The mixture A₃B₂C in a one-dimensional trap, with contact forces

Three bosons A of mass 2, two bosons B of mass 6 and one particle C of mass 1 move in ℝ, each with p²/2m + ½mx² (ħ = ω = 1). A pair at distance r has V = δ(r) for AA, V = δ(r) for AB, V = −1.5δ(r) for AC, V = 0.5δ(r) for BB and V = −0.5δ(r) for BC. E is the ground-state energy.

Bounds, including those on the pairs' levels, are rounded outwards (lower ones down, upper ones up). The gap and percentages come from the printed numbers.

The total mass is 6 + 12 + 1 = 19. Post's identity makes H − 1/2 a sum of pair terms ½wp² + ½kr² + V, with k = mm′/19 and w = (m + m′)²/(19mm′). For gδ(r) the lowest level is η√(wk), where 2Γ(¾ − η/2)/Γ(¼ − η/2) = −γ and γ = g/(w³k)^¼.
pair | number | k | w | √(wk) | γ | η | level ≥
AA | 3 | 4/19 | 4/19 | 0.21053 | 4.750 | 1.28681 | 0.2709
AB | 6 | 12/19 | 16/57 | 0.4211 | 2.909 | 1.1814 | 0.4974
AC | 3 | 2/19 | 9/38 | 0.157895 | −7.7567175 | −30.079180 | −4.7494
BB | 1 | 36/19 | 4/19 | 0.63158 | 1.3712 | 0.97878 | 0.6181
BC | 2 | 6/19 | 49/114 | 0.3684 | −1.2565 | −0.6705 | −0.2471
So E ≥ 0.5 + 3 × 0.2709 + 6 × 0.4974 − 3 × 4.7494 + 0.6181 − 2 × 0.2471 = −9.8272.

The internal kinetic energy of A₃ and B₂ can be reshared, since any normalized mix of pᵢ − P/N, pⱼ − P′/N′ and two species' relative momentum is conjugate to r, with P and P′ their total momenta. A share s from N bosons of total mass M gives like pairs w = 4s/M, and n unlike pairs √w = Σ√(s(N − 1)²/Mn) + √((M + M′)²/19MM′n). A gives 0.058 (was 6/19) to AA, 0.07 (was 12/19) to AB and 0.872 (was 1/19) to AC; B gives 0.434 (was 6/19) to AB, 0.373 (was 12/19) to BB and 0.193 (was 1/19) to BC (70 ms to optimize).
pair | w, rounded down | √(wk) | γ | η | level ≥
AA | 0.058 × 2/3 ≥ 0.038666 | 0.09022 | 16.93 | 1.4349 | 0.1294
AB | [√(0.07 × 1/9) + √(0.434 × 1/72) + √(3/76)]² ≥ 0.13286 | 0.2897 | 5.097 | 1.2995 | 0.3764
AC | [√(0.872 × 2/9) + √(49/342)]² ≥ 0.67030 | 0.26563 | −3.55484 | −6.29887 | −1.6732
BB | 0.373 × 1/3 ≥ 0.12433 | 0.4854 | 2.0354 | 1.0887 | 0.5284
BC | [√(0.193 × 1/24) + √(169/456)]² ≥ 0.48784 | 0.3925 | −1.1426 | −0.5183 | −0.2035
Now E ≥ 0.5 + 3 × 0.1294 + 6 × 0.3764 − 3 × 1.6732 + 0.5284 − 2 × 0.2035 = −1.7516.

From above take exp(−½Σar²), with a = 0.054 for AA, 0.2 for AB, 0.55 for AC, 1.2 for BB and 0.49 for BC. A pair has ⟨r²⟩ = (1/2)R and ⟨δ⟩ = 1/√(πR), where R is its resistance in a network of conductances a. Modes within A have stiffness 3 × 0.054 + 2 × 0.2 + 1 × 0.55 = 1.112 and within B have stiffness 3 × 0.2 + 2 × 1.2 + 1 × 0.49 = 3.49. Energies are rounded up.
pair | R | (1/4)a(1/m + 1/m′) | (1/4)kR | ⟨V⟩ | all such pairs
AA | 2/1.112 ≈ 1.799 | 0.0135 | 0.0947 | 0.4207 | 1.5867
AB | (2/3)/1.112 + (1/2)/3.49 + 1/1.815 ≈ 1.2938 | 0.0334 | 0.2043 | 0.4961 | 4.4028
AC | (2/3)/1.112 + 1/2.189 ≈ 1.0563 | 0.2063 | 0.0278 | −0.8234 | −1.7679
BB | 2/3.49 ≈ 0.5731 | 0.1000 | 0.2715 | 0.3727 | 0.7442
BC | (1/2)/3.49 + 1/1.6747 ≈ 0.7404 | 0.1430 | 0.0585 | −0.3278 | −0.2526
With the centre of mass, E ≤ 5.2132.

So −1.7516 ≤ E ≤ 5.2132. The gap 6.9648 is 90% of the trial state's Σ|⟨V⟩| = 7.74, and resharing closed 54% of Post's. Gaussians of the unrounded widths overshoot the reshared levels by totals of 1.1741 for AA, 2.0980 for AB, 3.1088 for AC, 0.1700 for BB and 0.1979 for BC, leaving 0.2160 for the trial state's extra kinetic energy and rounding. Whether E is above the free 3 stays open.

Changing only AB gives:
V for AB | A's share to AB | Post | reshared | upper
−δ(r) | 0.564 | −23.427 | −16.165 | −4.143
0.5δ(r) | 0.045 | −10.298 | −1.998 | 3.607
2δ(r) | 0.092 | −9.473 | −1.579 | 7.858